Josephson array at offset charge 1/3 on the zigzag chain: moment bootstrap

On the infinite zigzag chain (short bonds join i to i + 1, and long bonds i to i + 2), each site has a phase θ and an integer charge n = −i∂/∂θ. A site has 2 short bonds and 2 long bonds. With ν = n − 1/3 and θ_ij = θ_i − θ_j,
H = ½ Σ ν_i² − ¼ Σ_short cos θ_ij − 0.025 Σ_long cos θ_ij.
Bound the ground-state energy per site, e.

Bounds and proved ranges are rounded outwards (lower ends down, upper ends up). Gaps come from the rounded bounds.

A first lower bound is an uncertainty relation. Let C + iS = ¼ Σ_short exp i(θ − θ_j) + 0.025 Σ_long exp i(θ − θ_j) around a site, so that C² + S² ≤ 0.3025. For A = ν − i(2/3)S, A†A ≥ 0 reads ν² ≥ (2/3)C − (4/9)S². A site's energy is at least ½ν² − ½C ≥ (2/9)C² − (1/6)C − 121/1800, so e ≥ −0.099. Using instead ν² ≥ 1/9 and C ≤ 0.55 gives −79/360.

Trial states give the upper bounds 0.0272 from a mean-field product with ⟨n⟩ = 0.24 and |⟨exp iθ⟩| = 0.57; 0.0155 from a product of clusters of 4 sites; 0.0134, 0.0093, 0.0089 and 0.0089 from matrix-product states of bond dimension 2, 4, 8 and 12.

The bootstrap works with the moments of a large periodic lattice's ground state, which stays a ground state when averaged over the space group, complex conjugation and the global phase. Let 1 be a neighbour of site 0 across a short bond and 2 be a neighbour across a long bond, with a prime for another such neighbour, and average over the choices. Products are Weyl-ordered. Then
e = ½⟨ν²⟩ − ¼⟨cos(θ₀ − θ₁)⟩ − 0.025⟨cos(θ₀ − θ₂)⟩.
Minimizing this under constraints that the ground state obeys gives a lower bound. For any operators O, the matrix ⟨O†O′⟩ is positive (positivity), and ⟨[H, O]⟩ = 0 (stationarity). As no O can lower the energy, the matrix G(O, O′) = ½⟨O†[H, O′] + O′†[H, O]⟩ is positive too (stability). For example,
⟨[H, ν₀ exp i(θ₀ − θ₁)]⟩ = −1/8 − (1/8)⟨cos(θ₁ − θ₁′)⟩ − 0.025⟨cos(θ₁ − θ₂)⟩ − ⟨ν₀ν₁ cos(θ₀ − θ₁)⟩ + ⟨ν₀² cos(θ₀ − θ₁)⟩ + (1/8)⟨cos(2θ₀ − 2θ₁)⟩ + (1/8)⟨cos(2θ₀ − θ₁ − θ₁′)⟩ + 0.025⟨cos(2θ₀ − θ₁ − θ₂)⟩ = 0
⟨[H, ν₀ exp i(θ₀ − θ₂)]⟩ = −0.0125 − ¼⟨cos(θ₁ − θ₂)⟩ − 0.0125⟨cos(θ₂ − θ₂′)⟩ − ⟨ν₀ν₂ cos(θ₀ − θ₂)⟩ + ⟨ν₀² cos(θ₀ − θ₂)⟩ + 0.0125⟨cos(2θ₀ − 2θ₂)⟩ + ¼⟨cos(2θ₀ − θ₁ − θ₂)⟩ + 0.0125⟨cos(2θ₀ − θ₂ − θ₂′)⟩ = 0
G(exp(iθ), exp(iθ)) = 1/2 + ⟨ν⟩
G(exp(−iθ), exp(−iθ)) = 1/2 − ⟨ν⟩
G(exp i(θ₀ − θ₁), exp i(θ₀ − θ₁)) = 1

The first rung is positivity for the operators 1, ν₀, and ν_j and exp ±iθ_0j for the 4 neighbours j of site 0. Later rungs add stationarity and stability, which grow with the moments in use, and these groups of operators (not counting any that the first rung has):
phases (29 operators): exp iθ within seven steps
far (42 operators): ν and exp iθ_ij on bonds with an end within two steps
two-step (20 operators): exp iθ_ik for two-step paths ijk that contain site 0
doubles (44 operators): exp 2iθ_ij on bonds at site 0, and exp ±i(θ_ji + θ_jk) for paths ijk that contain site 0
kicks (52 operators): exp iθ_i times 1, ν_i, ν_j or exp iθ_ij, and adjoints, on the same bonds
currents (16 operators): ν_i exp ±iθ_ij there
integers: ⟨O†N(N − 1)O′⟩ is positive for phase factors O, as N = n₀ or n₀ + n_j is a whole number
Each dual certificate is checked in interval arithmetic. Its residual is controlled by a priori bounds from ⟨ν²⟩ ≤ 0.67, which holds because e is at most the energy of n = 0.

Each row keeps the earlier constraints. Where there was a choice, the first column shows the gap that each candidate would leave, and the best was taken. Gaps to 0.0089 are relative to the best trial state's gain over the state n = 0, which is 1/18 − 0.0089 ≈ 0.0467.
gap if added | added | moments | largest matrix | e ≥ | gap | seconds (other candidates excluded)
– | first rung | 23 | 14 | −0.0689 | 167% | 0.01
phases 167%, far 159%, two-step 154%, doubles 118%, kicks 113%, currents 113%, integers 126%, stationarity 167%, stability 167% | kicks | 85 | 26 | −0.0438 | 113% | 0.02
phases 113%, far 112%, two-step 111%, doubles 113%, currents 113%, integers 43%, stationarity 109%, stability 113% | integers | 151 | 26 | −0.0111 | 43% | 0.08
phases 43%, far 43%, two-step 42%, doubles 42%, currents 38%, stationarity 38%, stability 43% | currents | 155 | 30 | −0.0089 | 38% | 0.09
phases 38%, far 33%, two-step 32%, doubles 33%, stationarity 34%, stability 38% | two-step | 428 | 50 | −0.0059 | 32% | 0.2
phases 32%, far 30%, doubles 28%, stationarity 29%, stability 32% | doubles | 683 | 94 | −0.0042 | 28% | 0.5
phases 28%, far 27%, stationarity 25%, stability 28% | stationarity | 683 | 94 | −0.0027 | 25% | 0.7
phases 25%, far 23%, stability 25% | far | 974 | 130 | −0.0018 | 23% | 1
phases 23%, stability 23% | phases | 1079 | 130 | −0.0018 | 23% | 1
– | stability | 1442 | 130 | −0.0018 | 23% | 3
The last rung has 98 stationarity equations. Its gap is 96% without integers, 34% without currents, 27% without doubles, 27% without stationarity, 25% without far, 24% without two-step and still 23% without any one of phases, stability or kicks.

Some optimal moments of the first and last rungs follow. They are uncertified, and quantities at an optimum use their unrounded values. Extremizing a moment on the last rung, with the energy held below the best trial state's, proves a range for it. A dash marks a first-rung moment that isn't in e.
moment | first rung | last rung | proved range
⟨ν⟩ | – | −0.10 | −0.27 to 0.09
⟨ν²⟩ | 0.10 | 0.24 | 0.18 to 0.30
⟨cos(θ₀ − θ₁)⟩ | 0.44 | 0.44 | 0.31 to 0.51
⟨cos(θ₀ − θ₂)⟩ | 0.38 | 0.36 | 0.18 to 0.46
⟨ν₀ν₁⟩ | – | −0.05 | −0.14 to 0.05
⟨cos(2θ₀ − 2θ₁)⟩ | – | 0.036 | −0.005 to 0.086
The mean charge ⟨n⟩ = ⟨ν⟩ + 1/3 is strictly between 0 and 1, which excludes a Mott insulator of integer filling. In all, −0.0018 ≤ e ≤ 0.0089.

With kicks, integers, currents, two-step and doubles added, at other Josephson couplings:
factor | e ≥ | trial state's e | ⟨ν⟩
1/4 | 0.053518 | 0.053549 | −0.33336 to −0.33237
1/2 | 0.0463 | 0.0475 | −0.34 to −0.23
2 | −0.149 | −0.125 | −0.25 to 0.20
4 | −0.502 | −0.479 | −0.22 to 0.21